A local average in the repulsive lattice gas on a three-dimensional net with coordination 4 and 5

The infinite net has sites A, B and C in each cell (x,y,z). The bonds are A–A(1,0,0), A–B(0,−1,0), A–C, A–C(0,0,−1), B–B(1,0,0), B–C, B–C(0,0,−1) and their translates, where a bare letter means cell 0. Each site holds n = 0 or 1 particles. The Boltzmann weight has a factor (1/4)^(nᵢnⱼ) for each bond and (3/2)^nᵢ for each site. Bound ⟨nᵢ⟩ on site A, averaged over the lattice's symmetries, in any periodic Gibbs state.

Bounds are rounded outwards (lower ones down, upper ones up), and the gaps between them come from the printed numbers.

Averaging over lattice symmetries keeps a state Gibbs. In a Gibbs state any finite set of free sites has Boltzmann probabilities given its boundary (the Dobrushin–Lanford–Ruelle equations), but the boundary's distribution is unknown. So any quantity's average lies between its least and greatest conditional mean, and terms that average to zero by symmetry may be added to it first. The tables give these conditional means, with one boundary state for each distinct row of means, and in each ⟨X⟩ is the wanted average.

Let site 0 = A be free, with the boundary 1 = A(1,0,0), 2 = A(−1,0,0), 3 = B(0,−1,0), 4 = C, 5 = C(0,0,−1). Take X = n₀ and Y = (n₁ + n₂ + n₃)/3. By symmetry ⟨X⟩ = ⟨Y⟩.
boundary | odds 0:1 | X | Y | X − (1/6)(X − Y) | X − (4/11)(X − Y)
00000 | 2:3 | 3/5 | 0 | 0.500 | 21/55
00001 | 8:3 | 3/11 | 0 | 0.227 | 0.174
00011 | 32:3 | 3/35 | 0 | 1/14 | 0.055
00100 | 8:3 | 3/11 | 1/3 | 0.283 | 0.295
00101 | 32:3 | 3/35 | 1/3 | 0.127 | 0.176
00111 | 128:3 | 3/131 | 1/3 | 0.075 | 0.136
01100 | 32:3 | 3/35 | 2/3 | 0.183 | 0.297
01101 | 128:3 | 3/131 | 2/3 | 0.130 | 0.257
01111 | 512:3 | 3/515 | 2/3 | 0.116 | 0.246
11100 | 128:3 | 3/131 | 1 | 0.186 | 0.378
11101 | 512:3 | 3/515 | 1 | 0.172 | 0.367
11111 | 2048:3 | 3/2051 | 1 | 0.168 | 0.365
X − (1/6)(X − Y) is least at 00011, so ⟨X⟩ ≥ 1/14. X − (4/11)(X − Y) is greatest at 00000, so ⟨X⟩ ≤ 21/55.

Using every such identity gives a linear program for the boundary states' probabilities. Each row below adds one set of free sites, which replaces any that it contains. Gaps are relative to |⟨nᵢ⟩|, which is 0.258 at the Monte Carlo estimate.
region added | unknowns | ⟨nᵢ⟩ ≥ | ⟨nᵢ⟩ ≤ | gap | time
each single site | 25 | 0.200 | 0.373 | 67% | 0.01 s
C(0,0,−1), A | 96 | 0.224 | 0.339 | 45% | 0.02 s
B(0,−1,0), A | 154 | 0.228 | 0.309 | 31% | 0.04 s
A, A(1,0,0) | 242 | 0.229 | 0.298 | 27% | 0.07 s
C(0,0,−1), A, C | 266 | 0.229 | 0.298 | 27% | 0.08 s
C(0,0,−1), A, B | 442 | 0.233 | 0.296 | 24% | 0.2 s
C(0,0,−1), A, B, C | 362 | 0.233 | 0.296 | 24% | 0.1 s
C(0,0,−1), A, C, A(0,0,1), C(0,0,1) | 1,674 | 0.235 | 0.292 | 22% | 3 s

In row 5, the range is [0.007, 0.592] from one region and its own symmetries alone, [0.212, 0.350] with identities between single sites and [0.229, 0.300] with those between pairs. With the weight (1/4)^(nᵢnⱼ) changed to w^(nᵢnⱼ), row 5 gives [0.172, 0.293] at w = 1/10, [0.199, 0.294] at w = 1/6, [0.283, 0.315] at w = 2/5 and [0.365, 0.372] at w = 3/5.